Bottom of the lowest band, from local energies, in a tetragonal lattice with space group P4₂22

A particle in the infinite continuum has H = −∇² + V, where

V = −0.2 C₁ − 0.2 C₂ + 0.4 C₃
C₁ = cos x + cos y
C₂ = cos x cos z − cos y cos z
C₃ = sin x sin y sin z

The coordinates are the phases bᵢ·r of the cell's reciprocal basis, so ∇² = ∂x² + ∂y² + 0.25∂z², with energies in units of ħ²b₁²/2m. Reciprocal vectors G = (h, j, l) have integer entries, and |G|² = h² + j² + 0.25l². Bound the least energy E₀, which is measured from V's mean.

Bounds are rounded outwards (lower ones down, upper ones up). Percentages come from the printed numbers.

Term by term V ≥ −(0.2×2 + 0.2×2 + 0.4×1) = −1.2, and subdividing the cell proves V ≥ v = −0.501. To improve on E₀ ≥ −0.501, write H = (∇ + ∇S)†·(∇ + ∇S) + ε, with S real and periodic. Here ε = V + ∇²S − |∇S|² is the local energy of exp(−S). The first term is nonnegative and annihilates exp(−S), so min ε ≤ E₀ ≤ max ε (Barta).

Build S from C₁, C₂ and C₃. Each symmetrized wave C below has −∇²C = tC, so its coefficient in ∇Cᵢ·∇Cⱼ is that in CᵢCⱼ times (tᵢ + tⱼ − t)/2.

wave | t | size at most
C₁ | 1 | 2
C₂ | 1.25 | 2
C₃ | 2.25 | 1
C₄ = cos 2z | 1 | 1
C₅ = cos x cos y | 2 | 1
C₆ = cos x cos y cos 2z | 3 | 1
C₇ = cos 2x + cos 2y | 4 | 2
C₈ = cos 2x cos z − cos 2y cos z | 4.25 | 2
C₉ = cos 2x cos 2z + cos 2y cos 2z | 5 | 2
C₁₀ = sin 2x sin y sin z + sin x sin 2y sin z | 5.25 | 2
C₁₁ = sin 2x sin y sin 2z − sin x sin 2y sin 2z | 6 | 2
C₁₂ = cos 2x cos 2y | 8 | 1
C₁₃ = cos 2x cos 2y cos 2z | 9 | 1

C₁² = 1 + 2 C₅ + (1/2) C₇, so |∇C₁|² = 1 − (1/2) C₇
C₁C₂ = (1/2) C₈, so ∇C₁·∇C₂ = −(1/2) C₈
C₁C₃ = (1/2) C₁₀, so ∇C₁·∇C₃ = −(1/2) C₁₀
C₂² = 1/2 + (1/2) C₄ − C₅ − C₆ + (1/4) C₇ + (1/4) C₉, so |∇C₂|² = 5/8 + (3/8) C₄ − (1/4) C₅ + (1/4) C₆ − (3/16) C₇ − (5/16) C₉
C₂C₃ = (1/4) C₁₁, so ∇C₂·∇C₃ = −(5/16) C₁₁
C₃² = 1/8 − (1/8) C₄ − (1/8) C₇ + (1/8) C₉ + (1/8) C₁₂ − (1/8) C₁₃, so |∇C₃|² = 9/32 − (7/32) C₄ − (1/32) C₇ − (1/32) C₉ − (7/32) C₁₂ + (9/32) C₁₃

For S = s₁C₁ + s₂C₂ + s₃C₃, ε has mean −s₁² − 0.625 s₂² − 0.28125 s₃², and its terms include C₁ times −0.2 − s₁, C₂ times −0.2 − 1.25 s₂ and C₃ times 0.4 − 2.25 s₃.

The coefficients −0.2, −0.16 and 8/45 would make ∇²S cancel V. Tuned for a term-by-term estimate, S = −0.2 C₁ − 0.16 C₂ + 0.18 C₃ gives
ε = −0.0651125 − 0.005 C₃ − 0.0025125 C₄ + 0.0064 C₅ − 0.0064 C₆ + 0.0258125 C₇ + 0.032 C₈ + 0.0090125 C₉ − 0.036 C₁₀ − 0.018 C₁₁ + 0.0070875 C₁₂ − 0.0091125 C₁₃.
The waves add up to at most 0.27817 in size, so E₀ ≥ −0.3433.

Tuned for the true minimum, S = −0.16 C₁ − 0.13 C₂ + 0.16 C₃ gives
ε = −0.0433625 − 0.04 C₁ − 0.0375 C₂ + 0.04 C₃ − 0.0007375 C₄ + 0.004225 C₅ − 0.004225 C₆ + 0.01676875 C₇ + 0.0208 C₈ + 0.00608125 C₉ − 0.0256 C₁₀ − 0.013 C₁₁ + 0.0056 C₁₂ − 0.0072 C₁₃.
Subdivision proves −0.1113 ≤ ε ≤ 0.081 everywhere.

Since min ε is concave in S, it can be maximized numerically, and then proved by subdivision. The listed waves join S in order of their terms' sizes in the last ε above. The shortfall is measured from the upper end of −0.062269 ≤ E₀ ≤ −0.062268, which Ritz's method and a Schur complement give in 546 fully symmetric functions (the ground state is positive, so it has that symmetry).

waves in S | rounded coefficients of C₁, C₂, C₃ | E₀ ≥ | relative shortfall | time
C₁, C₂ and C₃ | −0.16, −0.13, 0.16 | −0.1082 | 74% | 0.4 s
+ C₈, C₁₀ | −0.16, −0.13, 0.16 | −0.1078 | 73% (little gain) | 1.4 s
+ C₇, C₉, C₁₁ | −0.19, −0.15, 0.18 | −0.0762 | 22% | 3.3 s
+ C₄, C₅, C₆, C₁₂, C₁₃ | −0.19, −0.15, 0.17 | −0.0691 | 11% | 0.5 s
+ 13 more from the previous row's ε | −0.19, −0.16, 0.18 | −0.0643 | 3.3% | 1.1 s

Second-order perturbation theory gives −0.2²×1/1 − 0.2²×(1/2)/1.25 − 0.4²×(1/8)/2.25 ≈ −0.06489, which is provably too low, by about 4.2% of |E₀|.

Scale V by λ, and compare the first row's bound and relative shortfall with those of the Schur complement on the 7 functions of least t, which lowers λV among the rest to a floor proved afresh for each λ. Barta's bounds use the unrounded coefficients.

λ | E₀ at most | floor of λV | rounded coefficients in S | Barta | Schur
0.25 | −0.004044427 | −0.126 | −0.049, −0.039, 0.044 | −0.00848 (110%) | −0.004044485 (0.0014%)
1 | −0.062268 | −0.501 | −0.16, −0.13, 0.16 | −0.1082 (74%) | −0.062323 (0.088%)
4 | −0.714 | −2.01 | −0.41, −0.33, 0.47 | −0.884 (24%) | −0.738 (3.4%)
16 | −4.73 | −8.01 | −0.88, −0.70, 1.2 | −5.26 (11%) | −6.99 (48%)

Barta's bound is the higher only at λ = 16.